Certified correlations of the spin-1 Heisenberg sawtooth chain

Each cell n ∈ ℤ has spins aₙ and bₙ of length 1 (ħ = 1), and

H = Σₙ [aₙ·bₙ + bₙ·aₙ₊₁ + 0.5 aₙ·aₙ₊₁].

Bound the mean of O = aₙ·aₙ₊₁, averaged over n, in every ground state, and then other correlations.

Bounds are rounded outwards (lower ones down, upper ones up). Widths come from the printed bounds.

The spectrum of O runs from −2 to 1. A matrix-product state of bond dimension χ = 48 has energy at most U = −2.46906 per cell. A ground state of H is a trial state for H + tΣₙO, so if that operator's energy is at least L(t), then t⟨O⟩ ≥ L(t) − U.

For t = 0.25, that operator is the sum of the translates of

K = 0.4 a₁·b₁ + 0.6 a₂·b₂ + 0.6 b₁·a₂ + 0.4 b₂·a₃ + 0.375 a₁·a₂ + 0.375 a₂·a₃.

The lowest sectors of K begin at −2.4015 for total spin 0, −2.397 for 1 and −2.053 for 2. So ⟨O⟩ ≥ (−2.402 + 2.46906)/0.25 ≥ 0.268.

For t = −0.25, take

K = 0.375 a₁·b₁ + 0.625 a₂·b₂ + 0.625 b₁·a₂ + 0.375 b₂·a₃ + 0.125 a₁·a₂ + 0.125 a₂·a₃.

The lowest sectors of K begin at −2.576 for total spin 0, −2.6644 for 1 and −2.146 for 2. So ⟨O⟩ ≤ (−2.665 + 2.46906)/(−0.25) ≤ 0.784.

Averaged over translations, any state's density matrix on the consecutive sites a₁, b₁, a₂, b₂, a₃, b₃, a₄ (written a₁…a₄) has equal marginals on its first and last five spins. Minimizing the energy over all such matrices, at round values of t picked with hindsight from the optimization below, gives:

t | L(t) | ⟨O⟩
−0.1 | −2.5328 | ≤ 0.638
−0.05 | −2.5004 | ≤ 0.627
−0.02 | −2.48180 | ≤ 0.637
0.02 | −2.45969 | ≥ 0.468
0.05 | −2.4452 | ≥ 0.477
0.1 | −2.4216 | ≥ 0.474

With t optimized for each side (in places only coarsely), and shown rounded, the interval closes as follows. Each row rests on separate certificates, which are not printed. At infinite t, H drops out, which leaves a bound on O alone, such as an end of its spectrum. Widths are fractions of the operator's spectral range.

best cluster tried of each length, by L(0) | L(0) | best t found (lower, upper) | ⟨O⟩ | width | time
a₁b₁a₂ | −2.50001 | 1.5, −∞ | −1.021 to 1 | 67% | 0.05 s
a₁…b₂ | −2.50001 | 0.206, −∞ | 0.059 to 1 | 31% | 0.08 s
a₁…a₃ | −2.4763 | 0.27, −0.155 | 0.292 to 0.770 | 16% | 0.2 s
a₁…b₃ | −2.4740 | 0.075, −0.138 | 0.462 to 0.766 | 10% | 0.4 s
a₁…a₄ | −2.46985 | 0.0515, −0.050 | 0.478 to 0.626 | 4.9% | 5 s

Without any U, a₁…a₄ allows −1.501 to 1; with U = −1.49999 (χ = 1), −1.164 to 1; with U = −2.444 (χ = 2), 0.331 to 0.774; with U = −2.454 (χ = 4), 0.377 to 0.739.

The same method bounds other means. The last two columns, from the density matrix that gives L(0) and from the trial state, are uncertified.

operator | spectral range | proved on a₁…a₄ | width | at L(0) | trial state
aₙ·bₙ | 3 | −1.409 to −1.346 | 2.1% | −1.376 | −1.372
aₙ·aₙ₊₁ | 3 | 0.478 to 0.626 | 4.9% | 0.566 | 0.550
(aₙ·bₙ)² | 3 | 2.096 to 2.280 | 6.1% | 2.188 | 2.168
bₙ·bₙ₊₁ | 3 | 0.524 to 0.639 | 3.8% | 0.589 | 0.574
aₙ·bₙ₊₁ | 3 | −0.407 to −0.167 | 8.0% | −0.310 | −0.274
aₙ·aₙ₊₂ | 3 | −0.094 to 0.342 | 15% | 0.202 | 0.138
bₙ·bₙ₊₂ | 3 | −0.056 to 0.317 | 12% | 0.193 | 0.123
aₙ·bₙ₊₂ | 3 | −0.407 to 0.405 | 27% | −0.193 | −0.069

These averages over n have consequences. The spins aₙ and bₙ are entangled for at least some n, as −1.346 < −1, the limit for separable states. The term 0.5 aₙ·aₙ₊₁ has a positive mean energy, at least 0.239. The signs of ⟨aₙ·aₙ₊₂⟩, ⟨bₙ·bₙ₊₂⟩ and ⟨aₙ·bₙ₊₂⟩ stay open.